14 s and d bosons between the U(5), O(6) and SU(3) limits: the lowest L = 2 level

In the interacting boson model of a nucleus, 14 bosons occupy one s and five d states. With n_d the number of d bosons, d̃_m = (−1)^m d_(−m) and T_k = [d† × d̃] coupled to rank k,
H = 30 n_d − Q·Q + 5 T₄·T₄, Q = d†s + s†d̃ − 0.6 (√7/2) T₂,
in units of the quadrupole strength. Bound E, the lowest energy with angular momentum L = 2.

After allowing for any numerical error, bounds are rounded outwards (lower ones down, upper ones up), and gaps come from the printed numbers. In the pair matrices, diagonal elements are rounded down, and the others away from zero.

Q = 0.4 Q′ + 0.6 Q″ mixes generators of O(6) and SU(3), so Q·Q = 0.4 Q′·Q′ + 0.6 Q″·Q″ − 0.42 T₂·T₂. In the labels σ of O(6) and τ of O(5), Q′·Q′ = σ(σ + 4) − τ(τ + 3), while Q″·Q″ = C/2 − 3L(L + 1)/8 with the SU(3) Casimir C = λ² + μ² + λμ + 3λ + 3μ, and T₂·T₂ = [4n_d(n_d + 5) − 4τ(τ + 3) + L(L + 1)]/14. Also T₄·T₄ = 18n_d(n_d + 5)/35 − [3τ(τ + 3) + L(L + 1)]/14. So at L = 2, H = f − 0.4 σ(σ + 4) − 0.3 C, with f = (1521/35) n_d + (471/175) n_d² − (277/350) τ(τ + 3) − 429/700, and E is at least the sum of the parts' minima. This L allows τ = 1, 2, 4, 5, 7, … with n_d = τ, τ + 2, …, and f is least at n_d = 1, τ = 1. With σ ≤ 14 and C ≤ 28·31 (at λ = 28, μ = 0), E ≥ 42.37 − 100.8 − 260.4 ≥ −318.83. The first two parts both conserve τ, and together are tridiagonal in n_d, since σ(σ + 4) = 14·18 − P†P with P = d̃·d̃ − s². At τ = 1 the diagonal is (3.97, 69731/700, 31247/140, 262291/700, 387899/700, 533059/700, 697771/700) and the off-diagonal −0.4·(√2184, √3960, √4752, √4368, √3000, √1224), with no eigenvalue below 0.34. Next, τ = 2 has none below 37.71, τ = 4 none below 126.61 and τ = 5 none below 178.03, nor do the remaining τ. So E ≥ 0.34 − 260.4 ≥ −260.06.

H is also a sum over 91 pairs, once one-body terms are shared among 13 partners. On the pair states (s², d²) of spin 0, (sd, d²) of spin 2 and d² of spin 4, the pair Hamiltonian, rounded so that its lowest eigenvalues can only fall, is [−0.7693, −4.4722; −4.4722, 22.4892], [0.49, 2.245; 2.245, 11.162] and 5.532, with lowest eigenvalues ≥ −1.5996, 0.0369 and 5.532. So E ≥ 91·(−1.5996) ≥ −145.57. Fixing ⟨L·L⟩ = 6 gives −121.42. That optimum is no state, since its unrounded moments give ⟨|d†s − s†d̃|²⟩ ≈ −39 and ⟨T₃·T₃⟩ ≈ −3.1.

Squares of one-body operators can't be negative, so they can be subtracted from H first, as can any multiple of L·L − 6, which vanishes in this sector. The best choice, rounded, is O₁†·O₁ + 0.724 (L·L − 6), with O₁ = −0.37 d†s + 0.9 s†d̃ + 0.29 (√7/2) T₂. The pair matrices become [−0.8269, −2.983; −2.983, 30.115], [−0.8697, 1.9575; 1.9575, 14.8013] and −1.1119, with lowest eigenvalues ≥ −1.1119, −1.1106 and −1.1119. So E ≥ 91·(−1.1119) ≥ −101.19. Unrounded, the bound is −101.16. Reoptimized, it falls to −109.26 without the squares of rank 2, while any other one kind can be left out to these digits.

The lowest L = 2 states of the three symmetry limits, and diagonalization (564 states), give upper bounds. The relaxations' moments are uncertified.
source | bound on E | ⟨n_d⟩ | ⟨n_d²⟩ | ⟨Q·Q⟩ | ⟨T₄·T₄⟩
U(5) vibrator | ≤ −53.62 | 1.00 | 1.00 | 92.63 | 1.80
O(6) γ-soft rotor | ≤ 107.15 | 6.20 | 42.23 | 260.73 | 36.37
SU(3) rotor | ≤ 252.30 | 9.02 | 84.75 | 329.40 | 62.19
diagonalization | ≤ −89.68 | 2.00 | 5.59 | 182.00 | 6.45
with squares (30 ms) | ≥ −101.16 | 1.29 | 5.01 | 165.08 | 5.05
pairs and L·L (20 ms) | ≥ −121.42 | 0.67 | 9.39 | 177.55 | 7.20
So −101.16 ≤ E ≤ −89.68, with the lower bound from the unrounded squares, which aren't printed. Relative to the quadrupole energy 182.00, the gaps are 126% for the separate Casimirs, 94% for the tridiagonal bound, 17% for pairs with ⟨L·L⟩ fixed and 6.3% with squares. Those last two fix only the mean of L·L, and mixing 3/406 of the true L = 28 level into the L = 0 one meets that at the energy (3/406)·503.42 + (403/406)·(−103.63) ≈ −99.14, which no positivity condition could exclude.

Two lower bounds and the upper bound, for even L up to 8:
L | tridiagonal | with squares | E ≤
0 | −291.95 | −105.49 | −103.63
2 | −260.06 | −101.16 | −89.68
4 | −224.12 | −90.97 | −70.23
6 | −184.26 | −74.86 | −45.73
8 | −140.53 | −52.82 | −16.60
E(2) − E(0) lies between 2.47 and 15.81, and the ratio [E(4) − E(0)]/[E(2) − E(0)] between 0.90 and 13.53.